Valence bonds for a Heisenberg magnet on a pentagon

Site i has spin sᵢ and spin vector Sᵢ (ħ = 1). Enclose the lowest level E₀ of total spin 1/2, for
  (a) H = 2S₁·S₂ + 4S₁·S₅ + S₂·S₃ + 2S₃·S₄ + 4S₄·S₅, with all spins 1/2
  (b) H = 5S₁·S₂ + S₁·S₅ + S₂·S₃ + S₃·S₄ + 5S₄·S₅, with all spins 1/2
  (c) H = S₁·S₂ + 2S₁·S₅ + 4S₂·S₃ + 4S₃·S₄ + S₄·S₅, with all spins 1/2

Bounds, including those on percentages, are rounded outwards (lower ones down, upper ones up). Percentages come from the rounded numbers as printed.

(a) Let (i j) be the singlet ↑ᵢ↓ⱼ − ↓ᵢ↑ⱼ, and let the unpaired spin point up. A basis is a = (1 2)(3 4), b = (2 3)(4 5), c = (1 2)(4 5), d = (1 4)(2 3), e = (2 5)(3 4). The operator Tᵢⱼ = ½ − 2Sᵢ·Sⱼ is 1 minus the swap, and crossed bonds reduce by (1 3)(2 4) = (1 2)(3 4) + (1 4)(2 3) and (1 3)↑₂ = (1 2)↑₃ + (2 3)↑₁. It turns a, b, c, d, e into
  T₁₂: 2a, −c, 2c, −a, −a
  T₁₅: a + e, b + d, −a − b − d − e, b + d, a + e
  T₂₃: −d, 2b, −b, 2d, −b
  T₃₄: 2a, −e, −a, −a, 2e
  T₄₅: −c, 2b, 2c, −b, −b
Here H = 13/4 + K/2 with K = −2T₁₂ − 4T₁₅ − T₂₃ − 2T₃₄ − 4T₄₅, and
  Ka = −12a + 4c + d − 4e
  Kb = −14b + 2c − 4d + 2e
  Kc = 6a + 5b − 12c + 4d + 4e
  Kd = 4a − 6d
  Ke = −2a + 5b − 8e

The characteristic polynomial is x⁵ + 52x⁴ + 1004x³ + 8864x² + 35504x + 51520 = (x² + 22x + 92)(x³ + 30x² + 252x + 560). At x = −17.32 − u, x³ + 30x² + 252x + 560 is −(u³ + 21.96u² + 112.7472u + 0.863…), which has no zero for u ≥ 0, and at x = −17.31 it has the other sign, about 0.26. The factor x² + 22x + 92 first vanishes at −11 − √29 ≈ −16.39. So the lowest root lies between −17.32 and −17.31. Hence −5.41 ≤ E₀ ≤ −5.405. The best single pairing, (1 2)(4 5), has −9/2, so resonance supplies between 16% and 17% of E₀.

(b) Here H = 13/4 + K/2 with K = −5T₁₂ − T₁₅ − T₂₃ − T₃₄ − 5T₄₅, and
  Ka = −13a + 5c + d − e
  Kb = −13b + 5c − d + e
  Kc = 2a + 2b − 20c + d + e
  Kd = 6a + 4b − 3d
  Ke = 4a + 6b − 3e

The characteristic polynomial is x⁵ + 52x⁴ + 950x³ + 7304x² + 21785x + 21700 = (x² + 16x + 35)(x³ + 36x² + 339x + 620). At x = −21.69 − u, x³ + 36x² + 339x + 620 is −(u³ + 29.07u² + 188.6883u + 0.683…), and at x = −21.68 it is about 1.20. The factor x² + 16x + 35 first vanishes at −8 − √29 ≈ −13.39. So the lowest root lies between −21.69 and −21.68. Hence −7.595 ≤ E₀ ≤ −7.59. The best single pairing, (1 2)(4 5), has −15/2, so resonance supplies between 1.1% and 1.3% of E₀.

(c) Here H = 3 + K/2 with K = −T₁₂ − 2T₁₅ − 4T₂₃ − 4T₃₄ − T₄₅, and
  Ka = −12a + c + 4d − 2e
  Kb = −12b + c − 2d + 4e
  Kc = 6a + 6b − 4c + 2d + 2e
  Kd = 5a − b − 10d
  Ke = −a + 5b − 10e

The characteristic polynomial is x⁵ + 48x⁴ + 844x³ + 6632x² + 22656x + 26208 = (x² + 22x + 84)(x³ + 26x² + 188x + 312). At x = −15 − u, x³ + 26x² + 188x + 312 is −(u³ + 19u² + 83u + 33). The lowest root is −11 − √37 ≈ −17.0828. Hence E₀ = −5/2 − √37/2 ≈ −5.5414. The best single pairing, (1 5)(3 4), has −9/2, so resonance supplies about 19% of E₀.